Three lower bounds compared for a hindered plane rotor

(a) A plane rotor has H = −d²/dθ² + V with V = (1/10) cos θ + (1/10) cos 3θ, on 2π-periodic functions and in units of its rotational constant. E₀ is its lowest energy among states odd in θ. Bound E₀ by a solvable potential, by a factorization and by Temple's inequality.
(b) As in (a), with V = (1/10) cos θ + cos 3θ.

Bounds are rounded outwards (lower ones down, upper ones up), and energy variances are rounded up. Gaps, percentages and ratios of misses come from the rounded numbers as printed.

(a) Writing ψ = f(θ) sin θ turns H into −∇² + V on f, where ∇²f = f″ + 2f′ cot θ, with weight sin²θ, and V gains the constant 1. With c = cos θ ∈ [−1, 1] and the constant 1 included, V = 2c³/5 − c/5 + 1.

Without V, level n is n(n + 2). Since
  V − 4/5 = 2c³/5 − c/5 + 1/5 = (c + 1)[(1/5)(c − 1)² + c²/5] ≥ 0
min–max gives E₀ ≥ 4/5.

For real W(θ), integrating ‖f′ + Wf‖² by parts gives H = A†A + U, with A = d/dθ + W and U = V + div W − W², where div W = W′ + 2W cot θ. As A†A ≥ 0, E₀ ≥ inf U, and a number lies under U if the difference can be written with no negative term. With W = ac² sin θ, U = a²c⁶ − a²c⁴ + (5a + 2/5)c³ − (2a + 1/5)c + 1, and inf U is largest near a = −0.0693. For W = −(3c²/40) sin θ,
  div W = 3c/20 − 3c³/8 and W² = 9c⁴/1600 − 9c⁶/1600
  U = 9c⁶/1600 − 9c⁴/1600 + c³/40 − c/20 + 1
  U − 97/100 = (c − 4/5)²[(9/1600)c²(c + 4/5)² + (c + 1)(63c/40000 + 5189/200000) + 591/40000] + (1231/312500 − 769c/312500) ≥ 0
so E₀ ≥ 97/100 = 0.97.

Let E₁ be the next level in this sector. Without V, level n is n(n + 2). Since
  V − 4/5 = 2c³/5 − c/5 + 1/5 = (c + 1)[(1/5)(c − 1)² + c²/5] ≥ 0
min–max gives E₁ ≥ 3 + 4/5 = 19/5. If E₁ ≥ ρ, then (H − E₀)(H − ρ) ≥ 0, so a state of mean energy η < ρ and variance σ² gives Temple's bounds η − σ²/(ρ − η) ≤ E₀ ≤ η.

For f = 1, (H − 1)f = 2c³/5 − c/5. Averaging over the normalized measure, ⟨cⁿ⁺²⟩/⟨cⁿ⟩ = (n + 1)/(n + 4) and odd moments vanish, so ⟨c²⟩ = 1/4, ⟨c⁴⟩ = 1/8 and ⟨c⁶⟩ = 5/64. Then
  (f, (H − 1)f) = ⟨2c³/5 − c/5⟩ = 0
  ‖(H − 1)f‖² = ⟨4c⁶/25 − 4c⁴/25 + c²/25⟩ = 1/80 − 1/50 + 1/100 = 1/400
so η = 1 and σ² = 1/400. Thus E₀ ≥ 1 − (1/400)/(19/5 − 1) = 1119/1120 > 0.99910.

So 0.99910 ≤ E₀ ≤ 1.00000, a gap of 0.075% of the height above the bottom of the well (1.20). Numerically (uncertified) E₀ ≈ 0.999833. On the same scale the lower bounds 0.80000, 0.97000 and 0.99910 miss it by 17%, 2.5% and 0.061%, and the upper by 0.014%. Here Temple's inequality comes 0.029833/0.000733 ≈ 41 times closer than the factorization.

(b) With c = cos θ ∈ [−1, 1] and the constant 1 included, V = 4c³ − 29c/10 + 1.

Without V, level n is n(n + 2). Since
  V + 1/8 = 4c³ − 29c/10 + 9/8 = 4(c − 1/2)²(c + 1) + (c/10 + 1/8) ≥ 0
min–max gives E₀ ≥ −1/8.

With W = (bc² + a) sin θ, U = b²c⁶ + (2ab − b²)c⁴ + (5b + 4)c³ + (a² − 2ab)c² + (3a − 2b − 29/10)c + 1 − a², and inf U is largest near a = 0.377 and b = −0.792. For W = (9/25 − 19c²/25) sin θ,
  div W = 13c/5 − 19c³/5 and W² = −361c⁶/625 + 703c⁴/625 − 423c²/625 + 81/625
  U = 361c⁶/625 − 703c⁴/625 + c³/5 + 423c²/625 − 3c/10 + 544/625
  U − 1711/2048 = (c − 1/4)²[(361/625)(c² + c/4 − 7/8)² + (1 − c)(209c/5000 + 577/5000) + 127/80000] + 23c²/1280 ≥ 0
so E₀ ≥ 1711/2048 > 0.835.

Without V, level n is n(n + 2). Since
  V + 1/8 = 4c³ − 29c/10 + 9/8 = 4(c − 1/2)²(c + 1) + (c/10 + 1/8) ≥ 0
min–max gives E₁ ≥ 3 − 1/8 = 23/8.

For f = 1 + c/2, (H − 1)f = 2c⁴ + 4c³ − 29c²/20 − 7c/5. Averaging over the normalized measure, ⟨cⁿ⁺²⟩/⟨cⁿ⟩ = (n + 1)/(n + 4) and odd moments vanish, so ⟨c²⟩ = 1/4, ⟨c⁴⟩ = 1/8, ⟨c⁶⟩ = 5/64 and ⟨c⁸⟩ = 7/128. Then
  ‖f‖² = ⟨c²/4 + c + 1⟩ = 1/16 + 1 = 17/16
  (f, (H − 1)f) = ⟨c⁵ + 4c⁴ + 131c³/40 − 43c²/20 − 7c/5⟩ = 1/2 − 43/80 = −3/80
  ‖(H − 1)f‖² = ⟨4c⁸ + 16c⁷ + 51c⁶/5 − 86c⁵/5 − 3639c⁴/400 + 203c³/50 + 49c²/25⟩ = 7/32 + 51/64 − 3639/3200 + 49/100 = 1179/3200
so η = 1 + (−3/80)/(17/16) = 82/85 and σ² = (1179/3200)/(17/16) − (3/85)² < 0.346. Thus E₀ ≥ 82/85 − 0.346/(23/8 − 82/85) > 0.783.

So 0.835 ≤ E₀ ≤ 0.965, a gap of 6.4% of the height above the bottom of the well (2.02). Numerically (uncertified) E₀ ≈ 0.9175. On the same scale the lower bounds −0.125, 0.835 and 0.783 miss it by 52%, 4.1% and 6.7%, and the upper by 2.4%. Here the factorization comes 0.1345/0.0825 ≈ 1.6 times closer than Temple's inequality.